The equation of state of the Hubbard model on the diamond chain

Spin-½ electrons move on an infinite one-dimensional lattice with sites A, B and C in each cell. Each cell's bonds, with the far end's cell offset in brackets, are A–B, A–C, B–A(1), C–A(1). Coordination numbers are 4 for A, and 2 for B and C.

  H = −Σ_bonds t T_ij + Σ_sites U d_i,

with T_ij = Σ_σ (c†_iσ c_jσ + h.c.), n_i = n_i↑ + n_i↓ and d_i = n_i↑ n_i↓. Here t = 1 and U = 6. Let e(n) be the ground-state energy per site at n electrons per site. What do bounds on it prove about the chemical potential, the charge gap at n = 1 and phase separation?

Bounds are rounded outwards (lower ones down, upper ones up), the lines' intercepts down and trial values Φ up. Percentages come from the printed numbers.

Lower bounds come from Anderson's argument. In a symmetry-averaged state equivalent terms have equal means, so one cell of H − μ Σ n_i has the same mean as any cluster operator h with the same total coefficient for each type of term. That mean is at least the lowest level of h over all particle numbers. The equivalent sites are B ~ C. The coefficients are optimized on the sites A0 B0 C0 A1, and then on A0 B0 C0 A1 B1 C1 A2 B2, there with T_ij and S_i·S_j allowed on further pairs (S_i the spin at i), in 20 s a point. Sites are named by position, so B1 is site B of cell 1. Upper bounds are from matrix-product states of bond dimension up to 56. The gap between the two is given relative to the energy that the upper bound gains over uncorrelated sites, filled at random so as to minimize just the on-site terms.

At n = 1, with sites numbered from 1 as listed, the coefficients on four sites, at μ = 3, round to
  h = −4(T_12 + T_13 + T_24 + T_34)/4 + 6(d_1 + d_4)/2 + 12(d_2 + d_3)/2 − 3(n_1 + n_4)/2 − 6(n_2 + n_3)/2.
With 0, 1, 2, … electrons the lowest levels are about 0.00, −4.39, −8.14, −9.81, −10.967, −9.81, −8.14, −4.39, 0.00. The proved minimum gives e ≥ [−10.9667 + 3 × 3]/3 ≥ −0.656.

The table's other lower bounds, including all those on 8 sites, come from separate certificates that are not shown. Unless stated otherwise, what follows uses the better lower bound in each row. Each certificate holds at every density, as a line of slope μ below e(n).
n | lower bound, 4 sites | lower bound, 8 sites | upper bound | uncorrelated sites | gap | the better bound's line
1/6 | −0.472 | −0.456 | −0.440 | 0 | 3.6% | −0.048 − 2.45n
1/3 | −0.852 | −0.787 | −0.751 | 0 | 4.8% | −0.312 − 1.427n
1/2 | −1.134 | −0.929 | −0.881 | 0 | 5.4% | −0.862 − 0.134n
2/3 | −0.985 | −0.892 | −0.857 | 0 | 4.1% | −1.491 + 0.898n
5/6 | −0.829 | −0.728 | −0.677 | 0 | 7.5% | −1.562 + n
1 | −0.656 | −0.487 | −0.467 | 0 | 4.3% | −3.485 + 2.998n
7/6 | 0.171 | 0.272 | 0.323 | 1.000 | 7.5% | −5.562 + 5n
Exactly, e(0) = 0 and e(2) = 6.

Since e is convex, its slopes on either side of n lie between those of any chords to a lower and a higher density. The best chords give:
  n = 1/6: μ ≥ (−0.456 − 0)/(1/6) ≥ −2.74 and μ ≤ (−0.751 + 0.456)/(1/6) ≤ −1.77
  n = 1/3: μ ≥ (−0.787 + 0.440)/(1/6) ≥ −2.09 and μ ≤ (−0.881 + 0.787)/(1/6) ≤ −0.56
  n = 1/2: μ ≥ (−0.929 + 0.751)/(1/6) ≥ −1.07 and μ ≤ (−0.857 + 0.929)/(1/6) ≤ 0.44
  n = 2/3: μ ≥ (−0.892 + 0.881)/(1/6) ≥ −0.07 and μ ≤ (−0.467 + 0.892)/(1/3) ≤ 1.28
  n = 5/6: μ ≥ (−0.728 + 0.857)/(1/6) ≥ 0.77 and μ ≤ (−0.467 + 0.728)/(1/6) ≤ 1.57
  n = 1: μ ≥ (−0.487 + 0.677)/(1/6) ≥ 1.14 and μ ≤ (0.323 + 0.487)/(1/6) ≤ 4.86
  n = 7/6: μ ≥ (0.272 + 0.467)/(1/6) ≥ 4.43 and μ ≤ (6 − 0.272)/(5/6) ≤ 6.88
The charge gap at n = 1, the jump of the slope, is at most 4.86 − 1.14 = 3.72. Chords cannot show that it is positive.

If two densities coexist, e is linear between them. That rules out these pairs, and any that enclose them:
  0 and 1/3: mixed with weights 1/2 and 1/2, they have energy at least −0.394, but e(1/6) ≤ −0.440;
  1/6 and 1/2: mixed with weights 1/2 and 1/2, they have energy at least −0.693, but e(1/3) ≤ −0.751;
  1/3 and 2/3: mixed with weights 1/2 and 1/2, they have energy at least −0.840, but e(1/2) ≤ −0.881;
  1/2 and 5/6: mixed with weights 1/2 and 1/2, they have energy at least −0.829, but e(2/3) ≤ −0.857;
  5/6 and 7/6: mixed with weights 1/2 and 1/2, they have energy at least −0.228, but e(1) ≤ −0.467;
  1 and 2: mixed with weights 5/6 and 1/6, they have energy at least 0.594, but e(7/6) ≤ 0.323.

At a given μ the density minimizes e − μn. A line a + sn and a trial value Φ of e − μn then require a + (s − μ)n ≤ Φ.
  At μ = −1 the state with n = 1/3 reaches −0.417, so n ≥ (−0.417 + 0.048)/(−2.45 + 1) ≥ 0.25 and n ≤ (−0.417 + 0.862)/(−0.134 + 1) ≤ 0.52.
  At μ = 0.5 the state with n = 2/3 reaches −1.190, so n ≥ (−1.190 + 0.862)/(−0.134 − 0.5) ≥ 0.51 and n ≤ (−1.190 + 1.562)/(1 − 0.5) ≤ 0.75.
  At μ = 2 the state with n = 1 reaches −2.467, so n ≥ (−2.467 + 1.562)/(1 − 2) ≥ 0.90 and n ≤ (−2.467 + 3.485)/(2.998 − 2) ≤ 1.03.
  At μ = 3.5 the state with n = 1 reaches −3.967, so n ≥ (−3.967 + 1.562)/(1 − 3.5) ≥ 0.96 and n ≤ (−3.967 + 5.562)/(5 − 3.5) ≤ 1.07.